From D towards DQG, one inequality at a time: the glyoxal radical anion (OCHCHO⁻), (5e, 4o)

The model geometry is planar C2h, with these bond lengths in Å: C1–O1, C2–O2 1.26; C1–C2 1.43; C1–H1, C2–H2 1.12. Angles: O1–C1–C2 127°, H1–C1–C2 112°. Dihedral: O1–C1–C2–O2 180°. H is the Coulomb Hamiltonian of 5 electrons in the 4 natural orbitals of a ²Au CASSCF/cc-pVDZ solution, with 13 inner orbitals (7 ag, 6 bu) kept full. This finite model is defined by its integrals in double precision, and its lower bounds say nothing about the continuum.

Orbitals (C2h labels; main atomic weights):
1 (au): π(C–O, C–C); C 2p 57%, O 2p 43%
2 (bg): π(C–O); O 2p 77%, C 2p 22%
3 (au): π*(C–O); O 2p 55%, C 2p 42%
4 (bg): π*(C–O, C–C); C 2p 67%, O 2p 22%, non-valence 11%

The determinant Φ with occupations |2210⟩ and unpaired spins up lies at −226.5933 hartree. E is H's lowest doublet eigenvalue, in millihartree (mEh) from there, and −E will be called the correlation energy. Starting from the D lower bound, how much does each short violated inequality of type Q or G buy?

Energy bounds are rounded outwards (lower ones down, upper ones up). The gaps and percentages that follow come from the printed numbers.

⟨H⟩ is linear in the one- and two-electron density matrices (the moments), so its minimum under conditions that every state obeys is a lower bound, here certified in interval arithmetic. The minimizing moments are called the optimum. With annihilators a, occupations n = a†a and their total N, ⟨B†B⟩ ≥ 0 for any linear combination B of monomials aa (D), a†a† (Q) or a†a (G). With S_z = S = 1/2, the sum rules are ⟨X(N↑ − 3)⟩ = ⟨X(N↓ − 2)⟩ = ⟨XS₊⟩ = 0 for X = 1 or a†a.

Full CI (10 ²Au functions) gives a state Ψ with the leading weights |2210⟩ 0.965, |2111⟩ 0.018, |1121⟩ 0.0076, |2012⟩ 0.0060, |0212⟩ 0.0028, |1202⟩ 0.00031 and occupations 1.986, 1.962, 1.007, 0.044. Ψ proves E ≤ −34.6965 and is numerically exact, so a lower bound's gap to that is its own slack. D gives E ≥ −1736.6, a gap of 4905% of the correlation energy, and DQG gives E ≥ −34.6981 (0.0046%, in 0.08 s). Each step below finds a few monomials that expose a violation in the last optimum, imposes the condition on all their combinations (a small block of its matrix), and minimizes again. Progress is given as a share of the way from D to DQG. Moments are uncertified, and those of the D optimum include the occupations 1.896, 2.413, 0.604, 0.087.

Step 1. The optimum violates G on orbitals 1 [π(C–O, C–C)] and 2 [π(C–O)]. Take B₁ = a†₁↑a₂↓ and B₂ = a†₂↑a₁↓.
rounded mean of | Ψ | D
B₁†B₁ = (1−n₁↑)n₂↓ = n₂↓ − n₁↑n₂↓ | 0.003 | 0.232
B₂†B₂ = n₁↓(1−n₂↑) = n₁↓ − n₁↓n₂↑ | 0.009 | 0.029
B₁†B₂ = a†₂↓a₁↑a†₂↑a₁↓ = −a†₂↑a†₂↓a₁↓a₁↑ | −0.004 | 1.457
In the last column the cross term's size exceeds the Cauchy–Schwarz limit √(0.232×0.029) = 0.082. For B = B₁ − B₂, ⟨B†B⟩ = 0.232 + 0.029 − 2×1.457 = −2.653, against 0.020 in Ψ. Then E ≥ −1382.2, up by 354.4, and 21% of the way.

Step 2. The optimum violates G on orbitals 1 [π(C–O, C–C)], 2 [π(C–O)] and 3 [π*(C–O)]. Take B₁ = a†₁↑a₂↑ and B₂ = a†₃↑a₂↑.
rounded mean of | Ψ | after step 1
B₁†B₁ = (1−n₁↑)n₂↑ = n₂↑ − n₁↑n₂↑ | 0.006 | 0.276
B₂†B₂ = n₂↑(1−n₃↑) = n₂↑ − n₂↑n₃↑ | 0.012 | −0.224
B₁†B₂ = −n₂↑a†₃↑a₁↑ | 0.007 | −1.170
The last column's −0.224 for B₂ is already impossible, and the cross term makes it worse. For B = B₁ + B₂, ⟨B†B⟩ = 0.276 − 0.224 − 2×1.170 = −2.288, against 0.032 in Ψ. Then E ≥ −1143.7, up by 238.5, and 35% of the way.

Step 3. The optimum violates G on orbitals 1 [π(C–O, C–C)], 2 [π(C–O)] and 3 [π*(C–O)]. Take B₁ = a†₁↓a₂↓ and B₂ = a†₂↑a₃↑.
rounded mean of | Ψ | after step 2
B₁†B₁ = (1−n₁↓)n₂↓ = n₂↓ − n₁↓n₂↓ | 0.008 | 0.361
B₂†B₂ = (1−n₂↑)n₃↑ = n₃↑ − n₂↑n₃↑ | 0.014 | −0.237
B₁†B₂ = a†₂↓a₁↓a†₂↑a₃↑ = −a†₂↑a†₂↓a₃↑a₁↓ | 0.001 | −1.010
The last column's −0.237 for B₂ is already impossible, and the cross term makes it worse. For B = B₁ + B₂, ⟨B†B⟩ = 0.361 − 0.237 − 2×1.010 = −1.896, against 0.024 in Ψ. Then E ≥ −1041.3, up by 102.4, and 41% of the way.

Step 4. The optimum violates G on orbitals 1 [π(C–O, C–C)], 2 [π(C–O)] and 3 [π*(C–O)]. Take B₁ = a†₁↑a₂↑ and B₂ = a†₂↓a₃↓.
rounded mean of | Ψ | after step 3
B₁†B₁ = (1−n₁↑)n₂↑ = n₂↑ − n₁↑n₂↑ | 0.006 | 0.215
B₂†B₂ = (1−n₂↓)n₃↓ = n₃↓ − n₂↓n₃↓ | 0.015 | 0.106
B₁†B₂ = a†₂↑a₁↑a†₂↓a₃↓ = a†₂↑a†₂↓a₃↓a₁↑ | 0.000 | −0.912
In the last column the cross term's size exceeds the Cauchy–Schwarz limit √(0.215×0.106) = 0.151. For B = B₁ + B₂, ⟨B†B⟩ = 0.215 + 0.106 − 2×0.912 = −1.503, against 0.021 in Ψ. Then E ≥ −922.5, up by 118.8, and 48% of the way.

Step 5. The optimum violates G on orbitals 1 [π(C–O, C–C)], 2 [π(C–O)], 3 [π*(C–O)] and 4 [π*(C–O, C–C)]. Take B₁ = a†₂↑a₁↑ and B₂ = a†₃↑a₄↑.
rounded mean of | Ψ | after step 4
B₁†B₁ = n₁↑(1−n₂↑) = n₁↑ − n₁↑n₂↑ | 0.014 | 0.499
B₂†B₂ = (1−n₃↑)n₄↑ = n₄↑ − n₃↑n₄↑ | 0.012 | 0.339
B₁†B₂ = a†₁↑a₂↑a†₃↑a₄↑ = a†₁↑a†₃↑a₄↑a₂↑ | 0.000 | −0.946
In the last column the cross term's size exceeds the Cauchy–Schwarz limit √(0.499×0.339) = 0.411. For B = B₁ + B₂, ⟨B†B⟩ = 0.499 + 0.339 − 2×0.946 = −1.054, against 0.026 in Ψ. Then E ≥ −855.5, up by 67.0, and 52% of the way.

Step 6. The optimum violates Q on orbitals 1 [π(C–O, C–C)] and 2 [π(C–O)]. For B = a†₁↑a†₂↓, B†B = (1−n₁↑)(1−n₂↓) = 1 − n₁↑ − n₂↓ + n₁↑n₂↓ has the mean 0.003 in Ψ, but −0.412 in that optimum. Then E ≥ −820.3, up by 35.2, and 54% of the way.

Step 7. The optimum violates G on orbitals 2 [π(C–O)] and 3 [π*(C–O)]. Take B₁ = a†₃↑a₂↓ and B₂ = a†₂↑a₃↓.
rounded mean of | Ψ | after step 6
B₁†B₁ = n₂↓(1−n₃↑) = n₂↓ − n₂↓n₃↑ | 0.000 | 0.065
B₂†B₂ = (1−n₂↑)n₃↓ = n₃↓ − n₂↑n₃↓ | 0.005 | 0.015
B₁†B₂ = a†₂↓a₃↑a†₂↑a₃↓ = −a†₂↑a†₂↓a₃↓a₃↑ | 0.000 | 0.538
In the last column the cross term's size exceeds the Cauchy–Schwarz limit √(0.065×0.015) = 0.031. For B = B₁ − B₂, ⟨B†B⟩ = 0.065 + 0.015 − 2×0.538 = −0.996, against 0.005 in Ψ. Then E ≥ −790.8, up by 29.5, and 56% of the way.

Step 8. The optimum violates G on orbitals 1 [π(C–O, C–C)] and 3 [π*(C–O)]. Take B₁ = a†₁↑a₃↓ and B₂ = a†₃↑a₃↓.
rounded mean of | Ψ | after step 7
B₁†B₁ = (1−n₁↑)n₃↓ = n₃↓ − n₁↑n₃↓ | 0.003 | −0.040
B₂†B₂ = (1−n₃↑)n₃↓ = n₃↓ − n₃↑n₃↓ | 0.012 | −0.082
B₁†B₂ = −n₃↓a†₃↑a₁↑ | 0.006 | −0.530
The last column's −0.082 for B₂ is already impossible, and the cross term makes it worse. For B = B₁ + B₂, ⟨B†B⟩ = −0.040 − 0.082 − 2×0.530 = −1.182, against 0.027 in Ψ. Then E ≥ −753.0, up by 37.8, and 58% of the way.

Step 9. The optimum violates Q on orbitals 1 [π(C–O, C–C)], 2 [π(C–O)], 3 [π*(C–O)] and 4 [π*(C–O, C–C)]. Take B₁ = a†₁↑a†₄↑ and B₂ = a†₂↑a†₃↑.
rounded mean of | Ψ | after step 8
B₁†B₁ = (1−n₁↑)(1−n₄↑) = 1 − n₁↑ − n₄↑ + n₁↑n₄↑ | 0.000 | −0.018
B₂†B₂ = (1−n₂↑)(1−n₃↑) = 1 − n₂↑ − n₃↑ + n₂↑n₃↑ | 0.000 | −0.018
B₁†B₂ = a₄↑a₁↑a†₂↑a†₃↑ = a†₂↑a†₃↑a₄↑a₁↑ | 0.000 | −0.420
The last column's −0.018 for B₁ is already impossible, and the cross term makes it worse. For B = B₁ + B₂, ⟨B†B⟩ = −0.018 − 0.018 − 2×0.420 = −0.876, against 0.000 in Ψ. Then E ≥ −704.1, up by 48.9, and 61% of the way.

Step 10. The optimum violates Q on orbitals 1 [π(C–O, C–C)], 2 [π(C–O)] and 3 [π*(C–O)]. Take B₁ = a†₂↑a†₃↓ and B₂ = a†₁↓a†₂↑.
rounded mean of | Ψ | after step 9
B₁†B₁ = (1−n₂↑)(1−n₃↓) = 1 − n₂↑ − n₃↓ + n₂↑n₃↓ | 0.009 | 0.042
B₂†B₂ = (1−n₁↓)(1−n₂↑) = 1 − n₁↓ − n₂↑ + n₁↓n₂↑ | 0.005 | −0.104
B₁†B₂ = (1 − n₂↑)a†₁↓a₃↓ | −0.004 | 0.411
The last column's −0.104 for B₂ is already impossible, and the cross term makes it worse. For B = B₁ − B₂, ⟨B†B⟩ = 0.042 − 0.104 − 2×0.411 = −0.884, against 0.022 in Ψ. Then E ≥ −646.1, up by 58.0, and 64% of the way.

Some later steps, taken in the same way:
step | type | the block's lowest eigenvalue | E ≥ | of the way | gap over −E
15 | G | −0.35 | −488.4 | 73% | 1308%
20 | G | −0.28 | −392.0 | 79% | 1030%
30 | Q | −0.15 | −239.9 | 88% | 591%
40 | Q | −0.13 | −164.4 | 92% | 374%

At step 10, withdrawing the block of step 1, 2, 3, 4, 5, 6, 7, 8, 9 or 10 would cost 132.0, 72.3, 93.8, 25.7, 46.0, 39.4, 48.6, 49.6, 59.5 or 58.0 mEh. After step 40, the whole matrices still have an eigenvalue of −0.33 in Q and −0.44 in G.